12 repelling beads joined by 18 springs

Classical beads a to l move in three dimensions. Each of the springs ab, bc, bj, bk, cd, cg, de, di, dk, ef, ej, el, fg, fk, gh, gi, ij, ik has the energy r²/2, and each of the 66 pairs of beads adds 1/r, r being their distance. Springs can cross. Enclose the lowest energy E₀.

Bounds are rounded outwards (lower ones down, upper ones up), the best c down, and energies in other dimensions up. Unless stated otherwise, gaps come from the printed bounds.

For any w > 0, 1/r ≥ m(w) − wr²/2 with m = (3/2)w^(1/3), and equality at w = 1/r³. Giving each pair a weight w leaves Σ m(w) plus a quadratic form in the positions, with the matrix Ω = L − L(w), where L is the springs' graph Laplacian and L(w) that of the weights. So Ω ⪰ 0 proves E₀ ≥ Σ m(w).

Equal weights. The degrees are 1, 4, 3, 4, 4, 3, 4, 1, 4, 3, 4, 1, and det(λ − L) = λ(λ³ − 10λ² + 28λ − 20)(λ⁴ − 13λ³ + 55λ² − 86λ + 36)². Its lowest nonzero root, 0.6482, must cover the eigenvalue 12w of L(w), so w = 0.05401 (rounded down) and E₀ ≥ 37.42.

Paths. There are 18, 30, 15, 3 pairs at graph distances D = 1, 2, 3, 4. Try w = c/D³. By Cauchy–Schwarz a pair's r² is at most D times the sum of r² along a shortest path, so it loads each spring there by c/D², shared equally among such paths. The loads, divided by c, are
ab el gh: 1 + 3/4 + 5/9 + 2/16 = 2.4306
bc bj cg ef ej fg: 1 + 4/4 + (5/2)/9 + 1/16 = 2.3403
bk de gi: 1 + 4/4 + 2/9 = 2.2222
cd fk ij: 1 + 3/4 + 2/9 = 1.9722
di dk ik: 1 + 2/4 + 1/9 = 1.6111
Loads up to 1 keep Ω ⪰ 0, so c ≈ 0.4114. The unrounded c gives m ≈ 1.1156, 0.5578, 0.3719, 0.2789 and E₀ ≥ 43.23. Testing Ω directly allows c = 0.4994, for 46.11.

Free weights. E is convex in the Gram matrix of the beads, so its minimum in 11 dimensions is easy to find, and its unrounded distances give the best w, here rounded down.
pairs | D | r | w | m | r in 3D
ab el gh | 1 | 1.395 | 0.368 | 1.0749 | 1.38–1.39
bc bj cg ef ej fg | 1 | 1.452 | 0.326 | 1.0324 | 1.37–1.56
bk de gi | 1 | 1.373 | 0.386 | 1.0922 | 1.15–1.37
cd fk ij | 1 | 1.304 | 0.45 | 1.1495 | 1.34–1.54
di dk ik | 1 | 1.137 | 0.68 | 1.3190 | 0.88–1.43
ac aj ch fh fl jl | 2 | 2.596 | 0.0571 | 0.5776 | 2.54–2.68
ak dl hi | 2 | 2.669 | 0.0525 | 0.5617 | 2.53–2.66
bd bi dg ei ek gk | 2 | 1.745 | 0.188 | 0.8593 | 1.72–1.82
be bg eg | 2 | 2.496 | 0.0643 | 0.6009 | 2.61–2.62
bf ce gj | 2 | 2.510 | 0.0632 | 0.5975 | 2.64–2.69
cf cj fj | 2 | 2.070 | 0.112 | 0.7230 | 2.03–2.34
ci ck df dj fi jk | 2 | 1.476 | 0.311 | 1.0163 | 1.17–1.67
ad ai dh hk il kl | 3 | 3.082 | 0.0341 | 0.4864 | 3.09–3.14
ae ag bh bl eh gl | 3 | 3.764 | 0.0187 | 0.3981 | 3.87–3.89
af cl hj | 3 | 3.854 | 0.0174 | 0.3887 | 3.99–4.07
ah al hl | 4 | 4.900 | 0.0085 | 0.3061 | 5.00–5.05
Ω has the diagonal 0.325, 1.989, 0.857, 0.685, 1.989, 0.857, 1.989, 0.325, 0.685, 0.857, 0.685, 0.325, and exact elimination finds only the positive pivots 0.325, 0.761, 0.431, 0.282, 0.920, 0.104, 0.219, 0.002, 0.007, 0.004, 0.001. So E₀ ≥ 49.66. Weights of 14 digits (0.01 s) give 49.68, and with the best of 150 descents in 3D,
49.68 ≤ E₀ ≤ 50.26.

Relative to the upper bound, the gap is 26% with equal weights, 14% with paths, 8.3% with the best c and 1.2% with free weights. The relaxed optimum spans 5 dimensions (numerically), with Σx² = 16.7, 16.7, 1.26, 1.26, 0.463 along its principal axes. The trial has Σx² = 18.0, 17.9, 1.92. Of the gap, from unrounded values, 4.9% is the quadratic form Ω, and the tangents lose 95.1%, led by the rows of di (40.7%), ci (32.9%) and cd (6.1%). The best energies found in 1D (64.62) and in 2D (51.27) obey the same bound.